9 + 2 unequal charges on the sphere S² with the inverse-cube repulsion 1/r³

11 classical particles lie on the unit sphere in ℝ³: 9 of kind A with charge q = 1 and 2 of kind B with charge q = 3. A pair at chord distance r has the energy qq′ times 1/r³. Enclose the lowest total energy E₀.

Bounds are rounded outwards (lower ones down, upper ones up). Unless stated otherwise, gaps come from the printed bounds.

With t = x·y = 1 − r²/2, two unit charges have f(t) = 1/(2 − 2t)^(3/2). The zonal polynomials of S² are P₁ = t, P₂ = (3t² − 1)/2, P₃ = (5t³ − 3t)/2, P₄ = (35t⁴ − 30t² + 3)/8, … By the addition theorem, Σ_ij z_i z_j P_k(t_ij) ≥ 0 for any weights z.

First take z = q. Then any h = Σ c_k P_k ≤ f with c₁, c₂, … ≥ 0 gives E₀ ≥ [225c₀ − 27h(1)]/2, as Σq = 15 and Σq² = 27. That is the Delsarte–Yudin problem for M = 25/3 ≈ 8.333 equal particles. If their low multipoles vanished, a particle's partners would have Σ t^j = M⟨t^j⟩ − 1, with the uniform average ⟨t^j⟩, that is −1, 1.7778, −1, 0.6667, … The best h of degree m touches f at the nodes t of their Gauss or Radau rule, with weights w, and proves 13.5 Σ w f. The table uses the unrounded t and w.
m | t (w) | f(t) | lower bound
1 | −3/22 (7.33) | 0.2919 | 28.8
2 | −1 (1.69), 0.123 (5.64) | 0.1250, 0.4303 | 35.62
3 | −0.713 (2.95), 0.252 (4.38) | 0.1577, 0.5461 | 38.60

A single h touches f at the same t for all pairs, whatever their charges. Instead give pairs of the kinds a and b their own h_ab = c_ab + Σ G_k[a, b] P_k ≤ f. If the matrices G_k are positive semidefinite, each multipole term T_k = ½ Σ_ij q_i q_j G_k[a_i, a_j] P_k(t_ij) is nonnegative, and E is a constant plus Σ_pairs qq′(f − h_ab) + Σ T_k. A certificate of degree 4, checked in interval arithmetic, is
h_AA = 0.79409 + 1.362 P₁ + 1.1274 P₂ + 0.633 P₃ + 0.1985 P₄
h_AB = 0.62436 + 0.9064 P₁ + 0.5812 P₂ + 0.2212 P₃ + 0.0236 P₄
h_BB = 0.49769 + 0.6033 P₁ + 0.2997 P₂ + 0.0773 P₃ + 0.0029 P₄
The G_k pass an exact positivity test, with determinants 0.00013, 8.8×10⁻⁵, 1.5×10⁻⁶, 1.9×10⁻⁵. The constant is qq′c_ab for each pair, less ½q² Σ_k G_k[a, a] for each particle:
E₀ ≥ 36 × 0.79409 + 54 × 0.62436 + 9 × 0.49769 − 4.5 × 3.3209 − 9 × 0.9832 = 42.98904.

Semidefinite programs give the best certificates. The middle columns are the dual optimum's nearest shell with at least 0.05 partners, as t (partners), and are uncertified.
degree | A around A | A around B | B around B | lower bound | seconds
1 | −0.033 (8) | −0.167 (9) | −0.319 (1) | 29.3 | 0.06
2 | 0.268 (5.52) | 0.078 (8.35) | −1 (1) | 37.04 | 0.07
4 | 0.496 (3.52) | 0.239 (6.02) | −0.711 (1) | 42.996 | 0.1
5 | 0.488 (3.5) | 0.278 (5.52) | −0.792 (1) | 43.216 | 0.1
9 | 0.487 (3.51) | 0.28 (5.5) | −0.788 (1) | 43.219 | 0.2
16 | 0.487 (3.51) | 0.28 (5.5) | −0.788 (1) | 43.220 | 0.5

The best of 800 numerical descents (point group C2) has its nearest pairs in these ranges (up to four in a row).
pairs | t (partners) | energy of all such pairs
A around A | 0.55 to 0.53 (2.44), 0.41 (0.44), 0.31 (0.44), −0.1 (0.44) | 19.505
A around B | 0.34 to 0.25 (4), 0.17 (1), 0.07 (1), −0.5 (1) | 22.876
B around B | −0.81 (1) | 1.306
So 43.220 ≤ E₀ ≤ 43.687. Relative to the upper bound, the gap is 12% with a single h of degree 3, and with matrices 33% at degree 1, 15% at 2, 1.6% at 4, 1.1% at 5, 1.1% at 9 and 1.1% at 16.

From unrounded values, the last gap comes from f − h on AA pairs (36%), f − h on AB pairs (29%), T₄ (12%), T₅ (12%) and other terms, each no larger (11% in all). In the degree-16 certificate, the top eigenvectors of G₁, G₂, …, times the charges, weight a B 1.95, 1.49, 0.94, 0.19, −1.04 times as much as an A, against the charge ratio 3.